Charge transfer with four strictly correlated electrons on 8 sites of a square lattice

A finite lattice model has four electrons, at most one per site. The sites are A (1,0), B (0,1), C (2,1), D (0,2), E (1,2), F (2,2), G (1,3), H (2,3):

    A
  B   C
  D E F
    G H

The gate-screened pair energy 100(1/r − 1/√(r² + 36)) is rounded to w = 84, 54, 34, 29, 20, 18, 17 at squared distances r² = 1, 2, 4, 5, 8, 9, 10. For 0 ≤ x ≤ 0.75 the mean occupations are ρ = A 0.35, B 1 − x, C 0.25 + x, D 0.6, E 1 − x, F 0.35, G 0.3, H 0.15 + x. A plan is a mixture of configurations (lists of occupied sites) with these means, and V(x) is the least mean repulsion of any plan.

The pair energies are
   B  C  D  E  F  G  H
A 54 54 29 34 29 18 17
B    34 84 54 29 29 20
C       29 54 84 29 34
D          84 34 54 29
E             84 84 54
F                54 84
G                   84

Lower bounds. For a potential u on the sites, let c be the least of repulsion minus summed u over the 70 configurations. Averaging over a plan gives V(x) ≥ c + Σ u_i ρ_i(x), a line of slope u_C + u_H − u_B − u_E. Each u below is optimal at the stated x, and a configuration that attains c is in brackets.
1. At x = 0, u = (3, 81, 14, 95, 125, 44, 40, 0) has c = 273 − 249 = 24 (ABEG) and Σuρ = 294.95 − 192x, so V ≥ 318.95 − 192x.
2. At x = 0.75, u = (0, 3, 72, 32, 87, 102, 67, 77) has c = 192 − 181 = 11 (ACDH) and Σuρ = 194.55 + 59x, so V ≥ 205.55 + 59x.
3. Lines 1 and 2 cross at x ≈ 0.45, where u = (0, 38, 59, 72, 92, 64, 21, 0) has c = 284 − 223 = 61 (ACDE) and Σuρ = 216.65 − 71x, so V ≥ 277.65 − 71x.
4. Lines 1 and 3 cross at x ≈ 0.34, where u = (4, 70, 22, 85, 105, 47, 29, 0) has c = 259 − 206 = 53 (ABDF) and Σuρ = 258.05 − 153x, so V ≥ 311.05 − 153x.
5. Lines 2 and 3 cross at x ≈ 0.55, where u = (0, 38, 66, 72, 92, 96, 67, 71) has c = 192 − 209 = −17 (ACDH) and Σuρ = 254.05 + 7x, so V ≥ 237.05 + 7x.
6. Lines 1 and 4 cross at x ≈ 0.20, where u = (5, 75, 22, 89, 114, 47, 34, 0) has c = 233 − 194 = 39 (ABEH) and Σuρ = 276.3 − 167x, so V ≥ 315.3 − 167x.
7. Lines 3 and 4 cross at x ≈ 0.41, where u = (0, 51, 54, 85, 105, 64, 29, 0) has c = 284 − 244 = 40 (ACDE) and Σuρ = 251.6 − 102x, so V ≥ 291.6 − 102x.
8. Lines 3 and 5 cross at x ≈ 0.52, where u = (0, 38, 66, 72, 92, 96, 28, 32) has c = 192 − 170 = 22 (ACDH) and Σuρ = 236.5 − 32x, so V ≥ 258.5 − 32x.
9. Lines 2 and 5 cross at x ≈ 0.61, where u = (0, 3, 66, 32, 87, 96, 67, 71) has c = 192 − 169 = 23 (ACDH) and Σuρ = 190.05 + 47x, so V ≥ 213.05 + 47x.
10. Lines 1 and 6 cross at x ≈ 0.15, where u = (0, 75, 17, 89, 119, 47, 34, 0) has c = 233 − 194 = 39 (ABEH) and Σuρ = 278.3 − 177x, so V ≥ 317.3 − 177x.
11. Lines 4 and 6 cross at x ≈ 0.30, where u = (5, 71, 22, 85, 106, 47, 30, 0) has c = 259 − 208 = 51 (ABDF) and Σuρ = 260.7 − 155x, so V ≥ 311.7 − 155x.
12. Lines 4 and 7 cross at x ≈ 0.38, where u = (0, 66, 37, 100, 120, 62, 44, 15) has c = 294 − 282 = 12 (ADEF) and Σuρ = 292.4 − 134x, so V ≥ 304.4 − 134x.
13. Lines 3 and 8 cross at x ≈ 0.49, where u = (0, 38, 66, 72, 92, 71, 28, 7) has c = 213 − 166 = 47 (ACDG) and Σuρ = 224 − 57x, so V ≥ 271 − 57x.
14. Lines 1 and 10 cross at x = 0.11, where u = (6, 81, 17, 95, 125, 47, 40, 0) has c = 273 − 252 = 21 (ABEG) and Σuρ = 297.8 − 189x, so V ≥ 318.8 − 189x.

Upper bounds. At both ends, and wherever the highest line changes, a plan attains it:
x = 0: 0.35 BDEF + 0.25 ABEG + 0.2 BCDE + 0.1 ABEH + 0.05 BCEG + 0.05 BDEH costs 0.35·369 + 0.25·273 + 0.2·339 + 0.1·233 + 0.05·284 + 0.05·325 = 318.95.
Lines 1 and 14, x = 0.15/3 = 0.05: 0.3 BDEF + 0.2 BCDE + 0.15 ABEG + 0.15 ABEH + 0.1 BCEG + 0.05 ADEH + 0.05 BDFG costs 0.3·369 + 0.2·339 + 0.15·273 + 0.15·233 + 0.1·284 + 0.05·247 + 0.05·284 = 309.35.
Lines 14 and 10, x = 1.5/12 = 0.125: 0.225 ABEH + 0.2 BCDE + 0.175 BCEG + 0.15 BDEF + 0.125 BDFG + 0.075 ADEF + 0.05 ADEH costs 0.225·233 + 0.2·339 + 0.175·284 + 0.15·369 + 0.125·284 + 0.075·294 + 0.05·247 = 295.175.
Lines 10 and 6, x = 2/10 = 0.2: 0.2 BCDE + 0.2 BDFG + 0.15 ABEH + 0.15 ADEF + 0.15 BCEH + 0.1 BCEG + 0.05 ADEH costs 0.2·339 + 0.2·284 + 0.15·233 + 0.15·294 + 0.15·250 + 0.1·284 + 0.05·247 = 281.9.
Lines 6 and 11, x = 3.6/12 = 0.3: 0.35 BCEH + 0.25 ADEF + 0.2 BCDG + 0.1 BDFG + 0.05 ABEH + 0.05 ADEH costs 0.35·250 + 0.25·294 + 0.2·259 + 0.1·284 + 0.05·233 + 0.05·247 = 265.2.
Lines 11 and 4, x = 0.65/2 = 0.325: 0.4 BCEH + 0.2 ADEF + 0.175 BCDG + 0.075 ADEH + 0.075 BDFG + 0.05 ADFG + 0.025 ABDF costs 0.4·250 + 0.2·294 + 0.175·259 + 0.075·247 + 0.075·284 + 0.05·218 + 0.025·259 = 261.325.
Lines 4 and 12, x = 6.65/19 = 0.35: 0.4 BCEH + 0.2 ADEF + 0.15 BCDG + 0.1 ADFG + 0.05 ADEH + 0.05 BCDH + 0.05 BDFG costs 0.4·250 + 0.2·294 + 0.15·259 + 0.1·218 + 0.05·247 + 0.05·230 + 0.05·284 = 257.5.
Lines 12 and 7, x = 12.8/32 = 0.4: 0.4 BCEH + 0.2 ADFG + 0.15 ADEF + 0.1 BCDG + 0.1 BCDH + 0.05 CDEH costs 0.4·250 + 0.2·218 + 0.15·294 + 0.1·259 + 0.1·230 + 0.05·284 = 250.8.
Lines 7 and 3, x = 13.95/31 = 0.45: 0.4 BCEH + 0.3 ADFG + 0.1 BCDH + 0.1 CDEH + 0.05 ACDE + 0.05 BCDF costs 0.4·250 + 0.3·218 + 0.1·230 + 0.1·284 + 0.05·284 + 0.05·294 = 245.7.
Lines 3 and 13, x = 6.65/14 = 0.475: 0.4 BCEH + 0.275 ADFG + 0.125 CDEH + 0.075 BCDF + 0.05 ACDH + 0.05 BCDH + 0.025 ACDG costs 0.4·250 + 0.275·218 + 0.125·284 + 0.075·294 + 0.05·192 + 0.05·230 + 0.025·213 = 243.925.
Lines 13 and 8, x = 12.5/25 = 0.5: 0.4 BCEH + 0.25 ADFG + 0.1 ACDH + 0.1 CDEH + 0.05 BCDF + 0.05 BCDH + 0.05 CDFG costs 0.4·250 + 0.25·218 + 0.1·192 + 0.1·284 + 0.05·294 + 0.05·230 + 0.05·284 = 242.5.
Lines 8 and 5, x = 21.45/39 = 0.55: 0.4 BCEH + 0.15 ACDH + 0.15 ADFG + 0.15 CDFG + 0.05 ADFH + 0.05 BCDH + 0.05 CDEH costs 0.4·250 + 0.15·192 + 0.15·218 + 0.15·284 + 0.05·222 + 0.05·230 + 0.05·284 = 240.9.
Lines 5 and 9, x = 24/40 = 0.6: 0.4 BCEH + 0.2 ACDH + 0.2 CDFG + 0.1 ADFH + 0.05 ADFG + 0.05 CDGH costs 0.4·250 + 0.2·192 + 0.2·284 + 0.1·222 + 0.05·218 + 0.05·259 = 241.25.
Lines 9 and 2, x = 7.5/12 = 0.625: 0.35 BCEH + 0.225 CDFG + 0.2 ACDH + 0.125 ADFH + 0.05 CDGH + 0.025 ACEH + 0.025 BCGH costs 0.35·250 + 0.225·284 + 0.2·192 + 0.125·222 + 0.05·259 + 0.025·247 + 0.025·230 = 242.425.
x = 0.75: 0.25 CDFH + 0.2 ACDH + 0.15 ACEH + 0.15 BCGH + 0.1 BCEH + 0.1 CDFG + 0.05 CDGH costs 0.25·294 + 0.2·192 + 0.15·247 + 0.15·230 + 0.1·250 + 0.1·284 + 0.05·259 = 249.8.
Mixing neighbouring plans attains it in between, so V is exact throughout. Its greatest sag below its end-to-end chord is 31.76, and relative to that the largest gap was 42% with 2 lines, 17% with 3, 8.4% with 4, 4.5% with 5, 4.2% with 6, 3.6% with 7, 1.9% with 8 to 11, 0.71% with 12 and 0.57% with 13.

At a kink two potentials are optimal, so their difference stops a combination of counts n from fluctuating:
x | slope | in every optimal plan
0.05 | −192 → −189 | n(ACF) = 1
0.125 | −189 → −177 | n(CFH) = 1
0.2 | −177 → −167 | n(AC) − n(E) = 0
0.3 | −167 → −155 | 2n(E) + n(BDG) = 3
0.325 | −155 → −153 | n(CDFH) = 2
0.35 | −153 → −134 | n(AB) = 1
0.4 | −134 → −102 | 32n(C) + 17n(F) + 15n(A) = 32, and also n(AC) = 1
0.45 | −102 → −71 | 18n(C) + 13n(AFH) + 5n(G) = 31, and also n(CG) = 1
0.475 | −71 → −57 | n(CFGH) = 2
0.5 | −57 → −32 | n(FH) = 1
0.55 | −32 → 7 | n(GH) = 1
0.6 | 7 → 47 | 8n(D) + 7n(B) + n(E) = 8, and also n(BD) = 1
0.625 | 47 → 59 | n(CFH) = 2
For any bias b between 7 and 47, V(x) − bx is least at x = 0.6.